Weighted cluster bounds for the extended Hubbard model of poly(p-phenylene ethynylene)

An infinite chain of C8H4 units is modelled by one π orbital on each of the sites A, B, C, D, E, F, G, L (carbon). Each cell's bonds, with the far end's cell offset in brackets, are of four types:
  α: G–L, with t = 3
  β: A–B, A–F, C–D, D–E, with t = 2.4
  γ: B–C, E–F, with t = 2.4
  δ: D–G, L–A(1), with t = 2.2
Coordination numbers are 3 for A and D, and 2 for B, C, E, F, G and L.

  H = Σ_bonds [−t T_ij + V q_i q_j] + Σ_sites (U/2) q_i²,

with T_ij = Σ_σ (c†_iσ c_jσ + h.c.) and q_i = n_i − 1. Here V = 2 and U = 6. Energies are in eV. There are n = 7/8 electrons per site, or 7 per cell (the neutral chain has 8 per cell, so it is doped), and e is the ground-state energy per site. How well do clusters of 2 to 8 sites bound e from below?

Bounds are rounded outwards (lower ones down, upper ones up), and levels are rounded down unless marked “about”. Unless stated otherwise, gaps and percentages come from the printed numbers.

Single bonds. Sharing each site's terms equally among its bonds writes H − μ Σ q_i, with μ = −7, as a sum of two-site operators h.
  α, 1 per cell (1 = G, 2 = L): h = −3 T_12 + 2 q_1 q_2 + 1.5(q_1² + q_2²) + 3.5(q_1 + q_2). With N = 0 to 4 electrons the lowest levels are −2, −5, 0.5 − 0.5√145 ≥ −5.5208, 2 and 12.
  β, 4 per cell (1 = A, 2 = B): h = −2.4 T_12 + 2 q_1 q_2 + q_1² + 1.5 q_2² + (7/3) q_1 + 3.5 q_2. The levels are −4/3, −5/3 − (1/15)√1321 ≥ −4.0898, −4.6828, 1.6261 and 31/3.
  γ, 2 per cell (1 = B, 2 = C): h = −2.4 T_12 + 2 q_1 q_2 + 1.5(q_1² + q_2²) + 3.5(q_1 + q_2). The levels are −2, −4.4, 0.5 − 0.1√2329 ≥ −4.3260, 2.6 and 12.
  δ, 2 per cell (1 = D, 2 = G): h = −2.2 T_12 + 2 q_1 q_2 + q_1² + 1.5 q_2² + (7/3) q_1 + 3.5 q_2. The levels are −4/3, −5/3 − (1/15)√1114 ≥ −3.8918, −4.2934, 1.8141 and 31/3.
A cell has ⟨Σ q_i⟩ = −1, so e ≥ [−5.5208 + 4 × (−4.6828) + 2 × (−4.4) + 2 × (−4.2934) + 7]/8 ≥ −4.3299.

Upper bounds come from trial states. Uncorrelated sites, filled at random so as to minimize just the on-site terms, have energy 105/256. A Hartree–Fock state with no appreciable local spins and about equal densities on equivalent sites gives e ≤ −2.0245. Matrix-product states of bond dimension 16, 40 and 100 give e ≤ −2.0732, −2.1462 and −2.1596. A gap is the distance from a lower bound to −2.1596, relative to the energy 105/256 + 2.1596 ≈ 2.5698 gained over the uncorrelated sites.

Anderson's clusters. Averaging a ground state over the lattice's symmetries keeps its energy and gives equivalent terms equal means. The equivalent sites are A ~ D, B ~ C ~ E ~ F and G ~ L. So if a cluster operator h has the same total coefficient, for each type of term, as one cell of H − μ Σ q_i, then 8e + μ = ⟨h⟩, which is at least the lowest level λ of h over all sectors of particle number and Sᶻ. Each bound has its own best μ, and a cluster's means refer to a mixture of the lowest states of h with the right density. Several clusters (I, II, …) may share h, and then their λ add. In equal sharing, each of them counts once for every symmetric copy that it has per cell. The table gives the lower bound on e when each total is shared equally, and when the shares are optimized. Sites are named by position, so B1 is site B of cell 1.
row | sites | shape | bonds | largest sector | equal weights | optimized | gap | seconds
(a) | D0 G0 L0; A0 B0 C0; A0 B0 F0 | path; path; path | 1α 1δ; 1β 1γ; 2β | 9 | −3.1537 | −2.9735 | 32% | 0.4
(b) | C0 D0 G0 L0; A0 B0 C0 F0 | path; path | 1α 1β 1δ; 2β 1γ | 36 | −3.0409 | −2.7708 | 24% | 0.5
(c) | B0 C0 D0 G0 L0; C0 D0 E0 G0 L0 | path; tree | 1α 1β 1γ 1δ; 1α 2β 1δ | 100 | −2.7562 | −2.5835 | 16% | 0.9
(d) | B0 C0 D0 E0 G0 L0 | tree | 1α 2β 1γ 1δ | 400 | −2.5836 | −2.4556 | 12% | 0.8
(e) | B0 C0 D0 E0 F0 G0 L0 | tree | 1α 2β 2γ 1δ | 1225 | −2.4771 | −2.4100 | 9.7% | 2
(f) | A0 B0 C0 D0 E0 F0 G0 L0 | 6-ring, two dangling sites | 1α 4β 2γ 1δ | 4900 | −2.4018 | −2.2731 | 4.4% | 12

Number the sites as listed, from 1. Row (a) has bonds α 23, δ 12 in I, β 12, γ 23 in II and β 12 13 in III. Its optimized weights, at μ = −1.88, round to
  h on I = −3 T_23 − 4.4 T_12 + 1.66 q_1² + 6 q_2² + 2 q_2 q_3 + 4 q_1 q_2 + 1.47 q_1 + 3.74 q_2 + 0.02 q_3.
  h on II = −4.63 T_12 − 4.8 T_23 + 0.72 q_1² + 9.61 q_2² + 0.93 q_3² + 4.42 q_1 q_2 + 4 q_2 q_3 + 0.62 q_1 + 5.43 q_2 + 1.18 q_3.
  h on III = −4.97(T_12 + T_13)/2 + 3.62 q_1² + 1.46(q_2² + q_3²)/2 + 3.58(q_1 q_2 + q_1 q_3)/2 + 1.67 q_1 + 0.91(q_2 + q_3)/2.
With 0, 1, 2, … electrons the lowest levels are about 8.43, −3.31, −9.053, −9.057, −9.063, 0.82, 18.89 on I; 12.45, −3.82, −10.845, −10.858, −10.67, 1.20, 26.91 on II; 6.08, −1.64, −5.756, −5.760, −5.19, 0.73, 11.24 on III. The proved minima give e ≥ [−9.0632 − 10.8578 − 5.7603 + 1.88]/8 ≥ −2.9752. A separate certificate, not shown, has less rounded coefficients, and its own minima over all particle numbers give −2.9735.

Row (d) has bonds α 56, β 23 34, γ 12, δ 35. Its optimized weights, at μ = −2.86, round to
  h = −3 T_56 − 6.27 T_23 − 3.33 T_34 − 4.8 T_12 − 4.4 T_35 + 6 q_3² + 2.51 q_1² + 8.84 q_2² + 0.65 q_4² + 4.64 q_5² + 1.36 q_6² + 2 q_5 q_6 + 5.91 q_2 q_3 + 2.09 q_3 q_4 + 4 q_1 q_2 + 4 q_3 q_5 + 5.72 q_3 + 3.14 q_1 + 7.03 q_2 + 1.27 q_4 + 3.88 q_5 + 1.84 q_6.
The levels are about 19.12, −0.93, −14.01, −19.17, −21.87, −22.506, −22.502, −18.62, −13.77, −4.34, 8.54, 32.55, 64.88. The proved minimum gives e ≥ [−22.5059 + 2.86]/8 ≥ −2.4558. A separate certificate with less rounded coefficients gives −2.4556.

Row (e) has bonds α 67, β 23 34, γ 12 45, δ 36. In its certificate, at μ = −1.62, h is the sum over rows of the coefficient times the average of the operators.
operators | equal share | mean at equal shares (uncertified) | optimized coefficient, rounded
q_i² on B, C, E and F, total 12:
  q_1², q_5² | 1/2 | 0.40 | 2.34
  q_2², q_4² | 1/2 | 0.44 | 9.66
q_i² on G and L, total 6:
  q_6² | 1/2 | 0.43 | 4.59
  q_7² | 1/2 | 0.40 | 1.41
q_i on B, C, E and F, total 6.48:
  q_1, q_5 | 1/2 | −0.27 | 0.74
  q_2, q_4 | 1/2 | 0.01 | 5.74
q_i on G and L, total 3.24:
  q_6 | 1/2 | 0.02 | 2.51
  q_7 | 1/2 | −0.19 | 0.73
The terms that leave no choice add −3 T_67 − 9.6(T_23 + T_34)/2 − 4.8(T_12 + T_45)/2 − 4.4 T_36 + 6 q_3² + 2 q_6 q_7 + 8(q_2 q_3 + q_3 q_4)/2 + 4(q_1 q_2 + q_4 q_5)/2 + 4 q_3 q_6 + 3.24 q_3.
The levels are about 29.04, 8.77, −5.03, −10.65, −15.41, −18.35, −20.899, −20.900, −20.03, −15.12, −9.66, −0.69, 8.96, 28.53, 54.96. The proved minimum gives e ≥ [−20.9004 + 1.62]/8 ≥ −2.4101. A separate certificate with less rounded coefficients gives −2.4100. Equal weights let ⟨q_2⟩ exceed ⟨q_1⟩ by 0.28, and the optimum brings both to about −0.15.

Reweighting (e) gains 0.0671, or 21% of its gap at equal weights. By the unrounded bounds of separate runs, reweighting only q_i gives 47% of that gain and only q_i² gives 6%.

The gap 0.2504 of (e) splits among the terms of H by the difference of their uncertified means:
term | coefficient per site | mean in the bound | in the best trial state | part of the gap
T_ij on α bonds | −0.375 | 1.5834 | 1.3873 | 0.074
T_ij on β bonds | −1.2 | 1.1003 | 0.9725 | 0.153
T_ij on γ bonds | −0.6 | 1.4376 | 1.4330 | 0.003
T_ij on δ bonds | −0.55 | 0.9486 | 0.9518 | −0.002
q_i² on A and D | 0.75 | 0.4461 | 0.4383 | −0.006
q_i² on B, C, E and F | 1.5 | 0.4199 | 0.4001 | −0.030
q_i² on G and L | 0.75 | 0.4168 | 0.4220 | 0.004
q_i q_j on α bonds | 0.25 | −0.2571 | −0.1937 | 0.016
q_i q_j on β bonds | 1 | −0.1558 | −0.1246 | 0.031
q_i q_j on γ bonds | 0.5 | −0.2049 | −0.2134 | −0.004
q_i q_j on δ bonds | 0.5 | −0.1319 | −0.1095 | 0.011

Result: −2.2731 ≤ e ≤ −2.1596 eV, a gap of 4.4%. The lower bound comes from row (f), by a separate certificate that is not shown. The best mean-field energy found, −2.0245, is too high by 0.1351 to 0.2486.